The best order of 5 unequal ions in a linear harmonic trap

5 classical particles move on the x axis: 2 of kind A (charge q = 1, trap energy 0.5x²) and 3 of kind B (charge q = 1, trap energy x²). A pair at distance r adds qq′/r. Find the order in the ground state, and enclose its energy E₀.

Bounds, including the cost of other orders, are rounded outwards (lower ones down, upper ones up), and the closest rival's energy down and its slack up. Percentages come from the printed bounds.

Clusters first. Write each trap energy as kx²/2. The k total 8, so Lagrange's identity bounds the trap energy below by Σ_pairs kk′r²/16, and each pair can be minimized alone.
pair | number | energy | best r | minimum
AA | 1 | (1/16)r² + 1/r | 2 | 0.7500
AB | 6 | (1/8)r² + 1/r | 1.587 | 0.9449
BB | 3 | (1/4)r² + 1/r | 1.26 | 1.1906
So E₀ ≥ 9.99. The sum of a triple's three such pair energies has the minimum (certified as below) ABA 2.763 (×3), ABB 3.318 (×6), BBB 3.985 (×1). Each pair lies in 3 triples, and dividing the total by 3 gives E₀ ≥ 10.72. The 5 clusters of 4, divided by 3, give 11.28.

In a fixed order each pair energy is convex in x′ − x, so it lies above its tangent at trial positions, a constant force qq′/r². The particles then decouple. With G the net force on one from the others, minimizing kx²/2 − Gx gives E ≥ E_trial − Σ (kx − G)²/(2k) for that whole order. Take ABBBA at −1.7, −0.7, 0, 0.7, 1.7. For each later particle, a row gives the distance, the pair energy and the force on that particle.
A₁ | 1, 1, 1 | 1.7, 0.5882, 0.346 | 2.4, 0.4167, 0.174 | 3.4, 0.2941, 0.087
B₂ | 0.7, 1.4286, 2.041 | 1.4, 0.7143, 0.51 | 2.4, 0.4167, 0.174
B₃ | 0.7, 1.4286, 2.041 | 1.7, 0.5882, 0.346
B₄ | 1, 1, 1
particle | G | kx | slack
A₁ | −1.607 | −1.7 | 0.00432
B₂ | −1.725 | −1.4 | 0.0264
B₃ | 0 | 0 | 0
B₄ | 1.725 | 1.4 | 0.0264
A₅ | 1.607 | 1.7 | 0.00432
The rows' pair energies sum to 2.299 + 2.5596 + 2.0168 + 1, and the trap adds 3.8700. The minimum for ABBBA is therefore in [11.683, 11.746].

trial for ABBBA | lower | upper | gap/E₀
equal spacing 0.8 from −1.6, matched to the equilibrium | 10.93 | 11.87 | 8.0%
equilibrium rounded to 0.1 | 11.683 | 11.746 | 0.54%
equilibrium rounded to 0.01 | 11.73520 | 11.73563 | 0.0037%
equilibrium rounded to 0.001 | 11.7355482 | 11.7355510 | 2.4×10⁻⁵%
Measured from the final upper bound, the cluster bounds leave 15%, 8.7% and 3.9%.

The closest rival, AABBB, taken at −1.9, −1, −0.2, 0.5, 1.2, has the unbalanced forces 0.042, 0.021, −0.242, −0.382, 0.462, so it can't go below its energy less its slack, 12.416 − 0.106 = 12.31. Certifying all 6 orders (up to reflection) at their equilibria, in interval arithmetic, took under 0.01 s.
rank | order | spacings | E, at least
1 | ABBBA | 0.96, 0.73, 0.73, 0.96 | 11.7355501
2 | AABBB | 0.89, 0.78, 0.71, 0.77 | 12.398
3 | ABBAB | 0.96, 0.72, 0.72, 0.72 | 12.640
4 | ABABB | 0.94, 0.69, 0.69, 0.75 | 12.81
5 | BABAB | 0.71, 0.71, 0.71, 0.71 | 13.57
6 | BAABB | 0.70, 0.69, 0.67, 0.74 | 13.78
The first equilibrium's energy is at most 11.7355502. So 11.7355501 ≤ E₀ ≤ 11.7355502, and the ground state is ABBBA. Any inequivalent order costs at least 0.66 more, about 5.6% of E₀.